Choosing moments to bound the energy of a seven-site cluster with 10 bonds in the Hubbard model

The seven sites have one orbital each, and the 10 bonds are 1–2–…–7, 3–5, 3–7, 4–6 and 5–7. The Hamiltonian is H = −t Σ hᵢⱼ + U Σ nᵢ↑nᵢ↓, where hᵢⱼ = Σσ (c†ᵢσ cⱼσ + h.c.) hops along a bond. Here t = 1 and U = 4, so energies are in units of t.

E₀ is the lowest energy of this finite lattice model with seven electrons. Which of 10 families of constraints raise a lower bound on it most cheaply?

Bounds are rounded outwards (lower ones down, upper ones up), and in the table of candidates, shares between 1.5% and 2% are rounded down. Unless stated otherwise, gaps and percentages come from the printed numbers.

The one-electron levels are −3.301, −1.232, 0 (twice), 1, 1.353 and 2.180, so seven free electrons leave an open shell, with three in the two orbitals at 0, at a total of −9.07. With the interaction, the best determinant found gives E₀ ≤ −3.5210, and a Lanczos vector of spin 1/2 over 1225 determinants gives E₀ ≤ −4.0482. Their difference, 0.5272, serves as the correlation energy.

A ground state chosen with total Sᶻ = ½ makes the matrix ⟨A†B⟩ positive semidefinite for A, B in any list of operators, and has ⟨A†(Σnᵢ − 7)⟩ = ⟨A†(Sᶻ − ½)⟩ = 0, so the least ⟨H⟩ under these conditions is a lower bound. The first list has 1, cᵢσ, nᵢ, nᵢ↑nᵢ↓, cᵢ↑cᵢ↓, the spins Sᵢ and their adjoints. Averaging over the symmetry (4↔7) leaves 223 unknown moments, and the bound is −8.6358. No state has the optimal moments found. They make site 2 empty, single and double with probabilities p₀ = 0.000, p₁ = 1.000 and p₂ = 0.000, for which Cauchy–Schwarz limits √(⟨h₁₂⟩² + ⟨h₂₃⟩²) to √(8p₁)(√p₀ + √p₂) = 0.00, yet they have √(1.580² + 1.128²) = 1.94.

At site 4 the equations of motion are
  [c₄↑, H] = −c₃↑ − c₅↑ − c₆↑ + 4n₄↓c₄↑,
  [n₄↓c₄↑, H] = 4n₄↓c₄↑ − (n₄↓c₃↑ − S⁻₄c₃↓ + c†₃↓c₄↑c₄↓) − (n₄↓c₅↑ − S⁻₄c₅↓ + c†₅↓c₄↑c₄↓) − (n₄↓c₆↑ − S⁻₄c₆↓ + c†₆↓c₄↑c₄↓).
They suggest some of these 10 candidates, each taken together with adjoints, spin-rotated images and i ↔ j:
- Hubbard operators: nᵢ↓cᵢ↑ on the 7 sites
- bond hops: c†ᵢσ cⱼσ′ on the 10 bonds
- bond pairs: cᵢσ cⱼσ′ on the 10 bonds
- spin-dressed electrons: Sᶻᵢcⱼ↑ + S⁻ᵢcⱼ↓ on the 10 bonds
- pair-dressed holes: c†ⱼ↓cᵢ↑cᵢ↓ on the 10 bonds
- electron triples: cᵢ↑cᵢ↓cⱼ↑ on the 10 bonds
- assisted hops: Σσ (nᵢ,−σ − ½)c†ᵢσ cⱼσ on the 10 bonds
- distant charge dressings: nᵢcₖ↑ on the 6 pairs i, k two bonds apart
- distant pair dressings: c†ₖ↓cᵢ↑cᵢ↓ on the 6 pairs i, k two bonds apart
- two-site density matrices: ρ ⪰ 0 on the 10 bonds

Each round tries every candidate left. The table gives the share of the remaining gap that it closes, and in brackets the moments that it adds. Of those that close at least 2% and a third of the round's largest share, the best per added moment is kept. A row ends when its family is kept. We stop after six rounds. Figures for sets whose bounds aren't printed use unrounded values.

candidate | round 1 | round 2 | round 3 | round 4 | round 5 | round 6
Hubbard operators | 74% (94) | 61% (52)
bond hops | 71% (484) | 56% (456) | 14% (456) | 9% (366)
bond pairs | 49% (249) | 28% (221) | 1% (221) | 0.1% (182) | 12% (98)
spin-dressed electrons | <0.1% (378) | 21% (336) | 51% (448)
pair-dressed holes | 38% (315) | 8% (287) | 8% (411) | 15% (630) | 20% (577) | 20% (551)
electron triples | 0% (304) | 6% (276) | 0.2% (276) | 1% (248) | 7% (208) | 1% (182)
assisted hops | 47% (456) | 25% (414) | 1.5% (409) | 0.1% (385) | 10% (615) | 8% (615)
distant charge dressings | 9% (173) | 4% (173) | 4% (217) | 4% (435) | 4% (391) | 5% (391)
distant pair dressings | 7% (157) | 6% (157) | 5% (217) | 9% (411) | 13% (407) | 18% (365)
two-site density matrices | 37% (42)

round | added | moments | largest block | seconds for the kept set | E₀ ≥ | gap/correlation energy
1 | two-site density matrices | 265 | 17 | 0.2 | −6.9301 | 547%
2 | Hubbard operators | 317 | 17 | 0.2 | −5.1741 | 214%
3 | spin-dressed electrons | 765 | 26 | 0.6 | −4.6009 | 105%
4 | bond hops | 1131 | 45 | 1.0 | −4.5532 | 96%
5 | bond pairs | 1229 | 45 | 1.3 | −4.4946 | 85%
6 | distant pair dressings | 1594 | 45 | 2.8 | −4.4127 | 69%

The spin-dressed electrons work together with the two-site density matrices: they raise the bound by under 0.001 in round 1, but by 0.608 in round 2. Once the Hubbard operators are in, the gain from bond hops falls from 1.605 to 0.159. Leaving one family out of the final set multiplies its gap by 1.02 (two-site density matrices), 1.48 (Hubbard operators), 1.93 (spin-dressed electrons), 1.36 (bond hops), 1.21 (bond pairs) and 1.22 (distant pair dressings).

Here are some uncertified moments of the optima found, beside the symmetry-averaged trial state's. Some spin correlations are left out.

moment | round 1 | round 2 | round 6 | trial state
⟨n₁⟩ | 1.004 | 1.008 | 1.013 | 1.012
⟨n₂⟩ | 1.000 | 1.017 | 1.025 | 1.026
⟨n₃⟩ | 1.002 | 1.016 | 1.014 | 1.018
⟨n₄⟩ | 1.010 | 1.004 | 0.993 | 0.939
⟨n₅⟩ | 0.959 | 0.933 | 0.950 | 1.031
⟨n₁↑n₁↓⟩ | 0.061 | 0.062 | 0.071 | 0.071
⟨n₂↑n₂↓⟩ | 0.061 | 0.109 | 0.115 | 0.121
⟨n₃↑n₃↓⟩ | 0.059 | 0.113 | 0.120 | 0.116
⟨n₄↑n₄↓⟩ | 0.049 | 0.072 | 0.080 | 0.062
⟨n₅↑n₅↓⟩ | 0.036 | 0.075 | 0.091 | 0.101
⟨h₁₂⟩ | 1.220 | 1.143 | 1.119 | 1.115
⟨h₂₃⟩ | 1.268 | 1.000 | 0.960 | 0.959
⟨h₃₄⟩ | 0.705 | 0.587 | 0.565 | 0.586
⟨h₃₅⟩ | 0.826 | 0.681 | 0.603 | 0.237
⟨h₄₅⟩ | 0.753 | 0.756 | 0.665 | 0.699
⟨S₁·S₂⟩ | – | – | −0.426 | −0.420
⟨S₂·S₃⟩ | – | – | −0.303 | −0.293
⟨S₃·S₄⟩ | – | – | −0.140 | −0.155
⟨S₃·S₅⟩ | – | – | −0.082 | 0.110

The mean occupations per one-electron orbital, each rounded on its own, are:

level | round 1 | round 2 | round 6 | trial state
−3.301 | 1.987 | 1.948 | 1.862 | 1.859
−1.232 | 1.897 | 1.775 | 1.754 | 1.735
0.000 | 1.355 | 1.207 | 1.201 | 1.034
1.000 | 0.154 | 0.470 | 0.465 | 0.733
1.353 | 0.236 | 0.283 | 0.348 | 0.395
2.180 | 0.017 | 0.111 | 0.168 | 0.209

With the multipliers checked in interval arithmetic, the families kept give −4.4127 ≤ E₀ ≤ −4.0482. For other values of U, here is the bracket with the first list and Hubbard operators, and the share of it that one more family closes.

U | −8 | −2 | 1 | 2 | 8 | 16
E₀ ≤ | −28.438 | −13.075 | −7.447 | −6.047 | −2.451 | −1.317
E₀ ≥ | −29.881 | −13.542 | −7.656 | −6.658 | −3.609 | −2.142
bond hops | 7% | 12% | 9% | 14% | 15% | 14%
bond pairs | 0% | 0% | 0% | 0% | 1% | 1%
spin-dressed electrons | 14% | 16% | 50% | 51% | 69% | 77%
pair-dressed holes | 23% | 21% | 12% | 9% | 6% | 5%
electron triples | 0% | 0% | 0% | 0% | 0% | 0.1%
assisted hops | 8% | 2% | 0.1% | 0.3% | 11% | 18%
distant charge dressings | 20% | 32% | 12% | 10% | 2% | 1%
distant pair dressings | 20% | 30% | 27% | 12% | 1% | 0.2%
two-site density matrices | 17% | 10% | 4% | 4% | 9% | 12%